BeC₃²¹⁺ as two crossed pairs: a two-sided bound from Temple's inequality, with the next level bounded by Sturmians

An electron moves around these fixed nuclei, with positions (x, y, z) in bohr:
  1: charge 4 at (0.17, 0, 0.204)
  2: charge 6 at (0.03, 0.14, −0.132)
  3: charge 6 at (0.03, −0.14, −0.132)
  4: charge 6 at (−0.11, 0, 0.204)
E is the ground-state energy. In atomic units, without the constant repulsion between the nuclei, H = −∇²/2 + V, where V is the sum over the nuclei of −(charge)/(distance from the nucleus). Write Δ for ∇².
A variational calculation with many Gaussians gives E ≈ −73.34 (computed). It guides the search, but the proof does not rely on it. The task is to bound E from both sides, without a basis set. Proved bounds are rounded outwards at each step, and the window comes from the printed bounds.

Let E₁ be the next level among states that are even in y, as the lowest one is. On these states (H − E)(H − E₁) ≥ 0, as no level lies between. For a trial state with mean ⟨H⟩ < E₁ and variance σ² = ⟨H²⟩ − ⟨H⟩², that gives
  ⟨H⟩ − σ²/(E₁ − ⟨H⟩) ≤ E ≤ ⟨H⟩ (Temple's inequality).
E₁ may be replaced by a proved lower bound that is still above ⟨H⟩, but not by a variational estimate, which is too high. So first bound E₁ from below.

Let T = (k² − ∇²)/2. By the Birman–Schwinger principle, H has as many levels below −k²/2 as −kT⁻¹V has eigenvalues above k. For one nucleus of charge Z, that operator's eigenvalues are Z/n, and its eigenfunctions are the Sturmians of shell n, which are hydrogen-like orbitals that all have the exponent k. Keep the shells n ≤ N on each nucleus, and raise its other eigenvalues to Z/(N + 1). In the inner product ⟨f|T|g⟩, that gives
  −kT⁻¹V ≤ C + F,
where the number C is the sum of Z/(N + 1) over the nuclei, and F is the sum of Z(1/n − 1/(N + 1)) times the projection on each shell that is kept. F has finite rank, so its eigenvalues are those of a small matrix of the Sturmians' overlaps. These are polynomials times exponentials, such as (1 + kR) exp(−kR) for two 1s Sturmians a distance R apart. If C plus F's second largest eigenvalue on these states is at most k, then E₁ ≥ −k²/2. Each step tries one more shell on each group of nuclei, up to N = 3, and keeps the best if it gains enough. Here are the smallest such k, rounded up, as shells are added, where N is listed for the groups of nuclei {1}, {2, 3} and {4}:
  N | size of the matrix | C | k | F's two largest eigenvalues | −k²/2, rounded down
  1, 1, 1 | 3 | 11.000 | 14 | 3.356, 2.994 | −98.0
  2, 1, 1 | 6 | 10.333 | 13.5 | 3.520, 3.091 | −91.2
  1, 2, 1 | 7 | 9.000 | 12.2 | 4.887, 3.179 | −74.5 (kept)
  1, 1, 2 | 6 | 10.000 | 13.4 | 4.099, 3.353 | −89.8
  2, 2, 1 | 10 | 8.333 | 11.8 | 5.116, 3.437 | −69.7
  1, 3, 1 | 16 | 8.000 | 11.7 | 5.877, 3.669 | −68.5 (kept)
  1, 2, 2 | 10 | 8.000 | 12.1 | 5.147, 4.010 | −73.3
  2, 3, 1 | 19 | 7.333 | 11.4 | 6.129, 4.002 | −65.0 (kept)
  1, 3, 2 | 19 | 7.000 | 11.5 | 6.221, 4.448 | −66.2
  3, 3, 1 | 25 | 7.000 | 11.3 | 6.384, 4.229 | −63.9
  2, 3, 2 | 22 | 6.333 | 11.1 | 6.636, 4.671 | −61.7 (kept)
  3, 3, 2 | 28 | 6.000 | 10.9 | 6.996, 4.879 | −59.5 (kept)
  2, 3, 3 | 28 | 5.833 | 10.9 | 7.136, 5.053 | −59.5
  3, 3, 3 | 34 | 5.500 | 10.8 | 7.464, 5.249 | −58.4 (kept)
At k = 10.8, the condition was verified in interval arithmetic, which proves E₁ ≥ −58.4.

Terms that are alike share a coefficient, and are written as sums:
  Σ is over all the nuclei
  Σ_A is over nucleus 1
  Σ_B is over nuclei 2 and 3
  Σ_C is over nucleus 4
  Σ_K is over the pair (1, 4), 0.28 apart
  Σ_L is over the pair (2, 3), 0.28 apart
  Σ_M is over the pairs (1, 2) and (1, 3), 0.39 apart
  Σ_N is over the pairs (2, 4) and (3, 4), 0.39 apart
  Σ_T is over the triple (1, 2, 3)
  Σ_U is over the triples (1, 2, 4) and (1, 3, 4)
Inside a sum, a, b and d are the electron's distances from the first, second and third nucleus. So |∇a| = 1 and Δa = 2/a, and c = ∇a·∇b is the cosine of the angle between the directions to the two nuclei. Also r² = x² + y² + z².

Now take ψ = P, with P a combination of Slater-like functions, so that Hψ = VP − ΔP/2. The variance is the mean square of Hψ/ψ − ⟨H⟩, the deviation of the local energy. The tables of regions show where that is large, but do not steer the search. Each round scans a fixed list of functions, with exponents and constants sized from the variational calculation, skipping any that are nearly combinations of those in use. Of the candidates that do not raise ⟨H⟩ too far, it keeps the one that gives the least σ². The others shown are sampled afterwards, favouring a low σ² or ⟨H⟩ but leaving out near-ties with the one kept. These rounds are only computed, and the last state is then treated rigorously.

Using the computed E, draw an exponent at random near 0.9√(−2E), and round it. Start with equal orbitals on all the nuclei, P = Σ(exp(−11a)).
Then ⟨H⟩ ≈ −65.8 and σ² ≈ 2200. Temple's correction is about 2200/7.4 ≈ 300.

Round 1. The variance comes from these regions:
  region | probability | share of σ² | mean deviation there
  within 0.1 of nucleus 1 | 8% | 39% | 60
  within 0.1 of nucleus 2 or 3 | 15% | 31% | 28
  within 0.1 of nucleus 4 | 8% | 16% | 31
  in between | 66% | 14% | −17
  over 0.3 from every nucleus | 3% | under 0.5% | −13
Some of the candidates have these Laplacians:
  f = x² exp(−11√(0.03 + r²))/(0.03 + r²), Δf = (2/(0.03 + r²) − 77x²/((0.03 + r²)√(0.03 + r²)) − 14x²/(0.03 + r²)² + 121r²x²/(0.03 + r²)² + 55r²x²/((0.03 + r²)²√(0.03 + r²)) + 8r²x²/(0.03 + r²)³) exp(−11√(0.03 + r²)).
  f = Σ_N((a + b) exp(−5.5a − 5.5b)), Δf = Σ_N((2/a − 11(a + b)/a + 2/b − 11(a + b)/b − 22(1 + c) + 60.5(1 + c)(a + b)) exp(−5.5a − 5.5b)).
  f = Σ_B(exp(−11a)), Δf = Σ_B((121 − 22/a) exp(−11a)).
  f = Σ_A(exp(−11a)/(0.5 + a)), Δf = Σ_A((−22/(a(0.5 + a)) + 121/(0.5 + a) − 2/(a(0.5 + a)²) + 22/(0.5 + a)² + 2/(0.5 + a)³) exp(−11a)).
  f = Σ_L(exp(−10a − 10b)), Δf = Σ_L((−20/a − 20/b + 200 + 200c) exp(−10a − 10b)).
With the coefficients that minimize σ² for each of the 90 candidates, the results include:
  function | its coefficient | ⟨H⟩ | σ²
  x² exp(−11√(0.03 + r²))/(0.03 + r²) | 8.8 | −66.33 | 1760
  Σ_T((a + b + d) exp(−3.7a − 3.7b − 3.7d)) | 27 | −71.43 | 112
  Σ_N((a + b) exp(−5.5a − 5.5b)) | 19 | −71.67 | 85.0
  Σ_B(exp(−11a)) | 1.8 | −66.42 | 1960
  Σ_A(exp(−11a)/(0.5 + a)) | −0.32 | −67.55 | 1680
  Σ_L(exp(−10a − 10b)) | 4.3 | −66.27 | 2140
Keep Σ_N((a + b) exp(−5.5a − 5.5b)). Rounded, P = Σ(exp(−11a)) + 20 Σ_N((a + b) exp(−5.5a − 5.5b)).
Then ⟨H⟩ ≈ −71.6 and σ² ≈ 85. Temple's correction is about 85/13 ≈ 6.5.

Round 2. The variance comes from these regions:
  region | probability | share of σ² | mean deviation there
  within 0.1 of nucleus 1 | 2% | 16% | 4
  within 0.1 of nucleus 2 or 3 | 8% | 18% | −12
  within 0.1 of nucleus 4 | 6% | 4% | −4
  in between | 76% | 50% | within ±0.5
  over 0.3 from every nucleus | 8% | 12% | 11
Some of the candidates have these Laplacians:
  f = Σ_K(ab exp(−10a − 10b)), Δf = Σ_K((2a/b + 2b/a − 20a(2 + c) − 20b(2 + c) + 2c + 200ab(1 + c)) exp(−10a − 10b)).
  f = Σ_N(b exp(−11a)), Δf = Σ_N((2/b − 22b/a + 121b − 22c) exp(−11a)).
  f = Σ_M(ab exp(−10a − 10b)), Δf = Σ_M((2a/b + 2b/a − 20a(2 + c) − 20b(2 + c) + 2c + 200ab(1 + c)) exp(−10a − 10b)).
  f = Σ_L(exp(−5.5a − 5.5b)), Δf = Σ_L((−11/a − 11/b + 60.5(1 + c)) exp(−5.5a − 5.5b)).
With the coefficients that minimize σ² for each of the 89 candidates, the results include:
  function | its coefficient | ⟨H⟩ | σ²
  Σ_K(ab exp(−10a − 10b)) | 150 | −71.79 | 74.4
  Σ_U((a + b + d) exp(−3.7a − 3.7b − 3.7d)) | 4.7 | −71.68 | 79.9
  Σ_N(b exp(−11a)) | 0.84 | −71.79 | 81.7
  Σ_M(ab exp(−10a − 10b)) | 280 | −72.36 | 55.3
  Σ_L(exp(−5.5a − 5.5b)) | 6.7 | −72.71 | 46.9
Keep Σ_L(exp(−5.5a − 5.5b)). Rounded, P = Σ(exp(−11a)) + 20 Σ_N((a + b) exp(−5.5a − 5.5b)) + 7 Σ_L(exp(−5.5a − 5.5b)).
Then ⟨H⟩ ≈ −72.7 and σ² ≈ 48. Temple's correction is about 48/14 ≈ 3.4.

Round 3. The variance comes from these regions:
  region | probability | share of σ² | mean deviation there
  within 0.1 of nucleus 1 | 2% | 14% | within ±0.5
  within 0.1 of nucleus 2 or 3 | 12% | 13% | −4
  within 0.1 of nucleus 4 | 4% | 10% | −7
  in between | 76% | 50% | within ±0.5
  over 0.3 from every nucleus | 6% | 13% | 9
Some of the candidates have these Laplacians:
  f = Σ_B(a exp(−11a)), Δf = Σ_B((2/a − 44 + 121a) exp(−11a)).
  f = Σ_N((a² − b²) exp(−20a)), Δf = Σ_N((−120a + 40b²/a + 400a² − 400b² + 80bc) exp(−20a)).
  f = Σ_N(exp(−5.5a − 5.5b)), Δf = Σ_N((−11/a − 11/b + 60.5(1 + c)) exp(−5.5a − 5.5b)).
  f = Σ_A(exp(−11a)/(0.2 + a)), Δf = Σ_A((−22/(a(0.2 + a)) + 121/(0.2 + a) − 2/(a(0.2 + a)²) + 22/(0.2 + a)² + 2/(0.2 + a)³) exp(−11a)).
With the coefficients that minimize σ² for each of the 88 candidates, the results include:
  function | its coefficient | ⟨H⟩ | σ²
  Σ_B(a exp(−11a)) | −1.2 | −72.70 | 45.9
  Σ_N((a² − b²) exp(−20a)) | −0.72 | −72.70 | 45.7
  Σ_M(ab exp(−10a − 10b)) | 280 | −73.08 | 26.5
  Σ_N(exp(−5.5a − 5.5b)) | 6.2 | −72.92 | 28.2
  Σ_A(exp(−11a)/(0.2 + a)) | −0.081 | −72.72 | 33.7
  Σ_U((a + b + d) exp(−3.7a − 3.7b − 3.7d)) | 4.9 | −72.85 | 42.9
Keep Σ_M(ab exp(−10a − 10b)). Rounded, P = Σ(exp(−11a)) + 10 Σ_N((a + b) exp(−5.5a − 5.5b)) + 4 Σ_L(exp(−5.5a − 5.5b)) + 300 Σ_M(ab exp(−10a − 10b)).
Then ⟨H⟩ ≈ −73.1 and σ² ≈ 27. Temple's correction is about 27/15 ≈ 1.8.

Round 4. The variance comes from these regions:
  region | probability | share of σ² | mean deviation there
  within 0.1 of nucleus 1 | 2% | 17% | 6
  within 0.1 of nucleus 2 or 3 | 12% | 22% | −3
  within 0.1 of nucleus 4 | 4% | 10% | −4
  in between | 77% | 42% | 0.2
  over 0.3 from every nucleus | 5% | 9% | 5
Some of the candidates have these Laplacians:
  f = Σ_M(b² exp(−11a)), Δf = Σ_M((6 − 22b²/a + 121b² − 44bc) exp(−11a)).
  f = Σ_N(exp(−2.2a − 8.8b)), Δf = Σ_N((−4.4/a − 17.6/b + 4.84(17 + 8c)) exp(−2.2a − 8.8b)).
  f = Σ_N((a + b)² exp(−5.5a − 5.5b)), Δf = Σ_N((4(a + b)/a − 11(a + b)²/a + 4(a + b)/b − 11(a + b)²/b + 4(1 + c) − 44(1 + c)(a + b) + 60.5(1 + c)(a + b)²) exp(−5.5a − 5.5b)).
  f = r² exp(−11√(0.03 + r²)), Δf = (6 + 121r⁴/(0.03 + r²) + 11r⁴/((0.03 + r²)√(0.03 + r²)) − 77r²/√(0.03 + r²)) exp(−11√(0.03 + r²)).
With the coefficients that minimize σ² for each of the 87 candidates, the results include:
  function | its coefficient | ⟨H⟩ | σ²
  Σ_L(exp(−10a − 10b)) | no gain (meaning under about 1%)
  Σ_N(exp(−5.5a − 5.5b)) | 3.8 | −73.23 | 13.6
  Σ_M(b² exp(−11a)) | −0.99 | −73.09 | 20.5
  Σ_N(exp(−2.2a − 8.8b)) | 0.24 | −73.09 | 25.8
  Σ_N((a + b)² exp(−5.5a − 5.5b)) | −11 | −73.22 | 16.3
  r² exp(−11√(0.03 + r²)) | −45 | −73.19 | 20.1
Keep Σ_N(exp(−5.5a − 5.5b)). Rounded, P = Σ(exp(−11a)) + 6 Σ_N((a + b) exp(−5.5a − 5.5b)) + 5 Σ_L(exp(−5.5a − 5.5b)) + 300 Σ_M(ab exp(−10a − 10b)) + 4 Σ_N(exp(−5.5a − 5.5b)).
Then ⟨H⟩ ≈ −73.24 and σ² ≈ 14. Temple's correction is about 14/15 ≈ 0.93.

Round 5. The variance comes from these regions:
  region | probability | share of σ² | mean deviation there
  within 0.1 of nucleus 1 | 2% | 21% | within ±0.5
  within 0.1 of nucleus 2 or 3 | 13% | 23% | −2
  within 0.1 of nucleus 4 | 4% | 13% | 1
  in between | 77% | 39% | 0.2
  over 0.3 from every nucleus | 4% | 4% | 1.9
Some of the candidates have these Laplacians:
  f = Σ_L((a + b)² exp(−5.5a − 5.5b)), Δf = Σ_L((4(a + b)/a − 11(a + b)²/a + 4(a + b)/b − 11(a + b)²/b + 4(1 + c) − 44(1 + c)(a + b) + 60.5(1 + c)(a + b)²) exp(−5.5a − 5.5b)).
  f = Σ_N((a² − b²) exp(−30a)), Δf = Σ_N((−180a + 60b²/a + 900a² − 900b² + 120bc) exp(−30a)).
  f = Σ_L((a − b)² exp(−5.5a − 5.5b)), Δf = Σ_L((4(a − b)/a − 11(a − b)²/a − 4(a − b)/b − 11(a − b)²/b + 4(1 − c) + 60.5(1 + c)(a − b)²) exp(−5.5a − 5.5b)).
  f = Σ_K((b² − a²) exp(−20b)), Δf = Σ_K((40a²/b − 120b − 400a² + 80ac + 400b²) exp(−20b)).
With the coefficients that minimize σ² for each of the 86 candidates, the results include:
  function | its coefficient | ⟨H⟩ | σ²
  Σ_B(exp(−11a)) | 0.39 | −73.24 | 9.75
  Σ_L((a + b)² exp(−5.5a − 5.5b)) | no gain
  Σ_K(ab exp(−10a − 10b)) | 110 | −73.25 | 9.07
  Σ_N((a² − b²) exp(−30a)) | −0.39 | −73.23 | 12.5
  Σ_L((a − b)² exp(−5.5a − 5.5b)) | 15 | −73.24 | 9.67
  Σ_K((b² − a²) exp(−20b)) | 2.0 | −73.26 | 11.1
  Σ_B(a exp(−11a)) | −1.0 | −73.21 | 12.6
Keep Σ_K(ab exp(−10a − 10b)). Rounded, P = Σ(exp(−11a)) + 5 Σ_N((a + b) exp(−5.5a − 5.5b)) + 4 Σ_L(exp(−5.5a − 5.5b)) + 230 Σ_M(ab exp(−10a − 10b)) + 4 Σ_N(exp(−5.5a − 5.5b)) + 100 Σ_K(ab exp(−10a − 10b)).
Then ⟨H⟩ ≈ −73.23 and σ² ≈ 9.3. Temple's correction is about 9.3/15 ≈ 0.62.

Round 6. The variance comes from these regions:
  region | probability | share of σ² | mean deviation there
  within 0.1 of nucleus 1 | 2% | 35% | 2
  within 0.1 of nucleus 2 or 3 | 12% | 11% | −1.3
  within 0.1 of nucleus 4 | 5% | 8% | 1.1
  in between | 77% | 41% | within ±0.05
  over 0.3 from every nucleus | 4% | 5% | 1.3
Some of the candidates have these Laplacians:
  f = Σ_A(exp(−30a)), Δf = Σ_A((900 − 60/a) exp(−30a)).
  f = x exp(−11√(0.1 + r²))/(0.1 + r²), Δf = (−55x/((0.1 + r²)√(0.1 + r²)) − 10x/(0.1 + r²)² + 121r²x/(0.1 + r²)² + 55r²x/((0.1 + r²)²√(0.1 + r²)) + 8r²x/(0.1 + r²)³) exp(−11√(0.1 + r²)).
  f = Σ_N((a − b)² exp(−5.5a − 5.5b)), Δf = Σ_N((4(a − b)/a − 11(a − b)²/a − 4(a − b)/b − 11(a − b)²/b + 4(1 − c) + 60.5(1 + c)(a − b)²) exp(−5.5a − 5.5b)).
With the coefficients that minimize σ² for each of the 85 candidates, the results include:
  function | its coefficient | ⟨H⟩ | σ²
  Σ_A(exp(−30a)) | no gain
  x exp(−11√(0.1 + r²))/(0.1 + r²) | 5.0 | −73.273 | 7.30
  Σ_T((a + b + d) exp(−3.7a − 3.7b − 3.7d)) | 4.4 | −73.282 | 7.74
  Σ_N((a − b)² exp(−5.5a − 5.5b)) | 1.9 | −73.246 | 8.93
Keep x exp(−11√(0.1 + r²))/(0.1 + r²). Rounded, P = Σ(exp(−11a)) + 6 Σ_N((a + b) exp(−5.5a − 5.5b)) + 4 Σ_L(exp(−5.5a − 5.5b)) + 150 Σ_M(ab exp(−10a − 10b)) + 4.6 Σ_N(exp(−5.5a − 5.5b)) + 130 Σ_K(ab exp(−10a − 10b)) + 5x exp(−11√(0.1 + r²))/(0.1 + r²).
Then ⟨H⟩ ≈ −73.25 and σ² ≈ 7.5. Temple's correction is about 7.5/15 ≈ 0.50.

Round 7. The variance comes from these regions:
  region | probability | share of σ² | mean deviation there
  within 0.1 of nucleus 1 | 2% | 32% | 1
  within 0.1 of nucleus 2 or 3 | 12% | 12% | −1.5
  within 0.1 of nucleus 4 | 5% | 11% | 1.4
  in between | 77% | 39% | within ±0.05
  over 0.3 from every nucleus | 4% | 6% | 1.9
Some of the candidates have these Laplacians:
  f = Σ_C(a exp(−20a)), Δf = Σ_C((2/a − 80 + 400a) exp(−20a)).
With the coefficients that minimize σ² for each of the 84 candidates, the results include:
  function | its coefficient | ⟨H⟩ | σ²
  Σ_L(exp(−10a − 10b)) | −3.2 | −73.304 | 5.94
  Σ_C(a exp(−20a)) | no gain
Keep Σ_L(exp(−10a − 10b)). Rounded, P = Σ(exp(−11a)) + 5 Σ_N((a + b) exp(−5.5a − 5.5b)) + 6 Σ_L(exp(−5.5a − 5.5b)) + 100 Σ_M(ab exp(−10a − 10b)) + 4.8 Σ_N(exp(−5.5a − 5.5b)) + 150 Σ_K(ab exp(−10a − 10b)) + 5.2x exp(−11√(0.1 + r²))/(0.1 + r²) − 3.2 Σ_L(exp(−10a − 10b)).
Then ⟨H⟩ ≈ −73.30 and σ² ≈ 6.1. Temple's correction is about 6.1/15 ≈ 0.41.
One more round still finds a gain, but only seven rounds were planned, so stop here.

For the last state kept, integration with interval arithmetic on boxes, with separate bounds at the nuclei and far away, gives −73.326 ≤ ⟨H⟩ ≤ −73.274 and σ² ≤ 6.17. Temple's correction is at most 6.17/14.8 ≤ 0.417, which proves −73.743 ≤ E ≤ −73.274, a window of 0.47.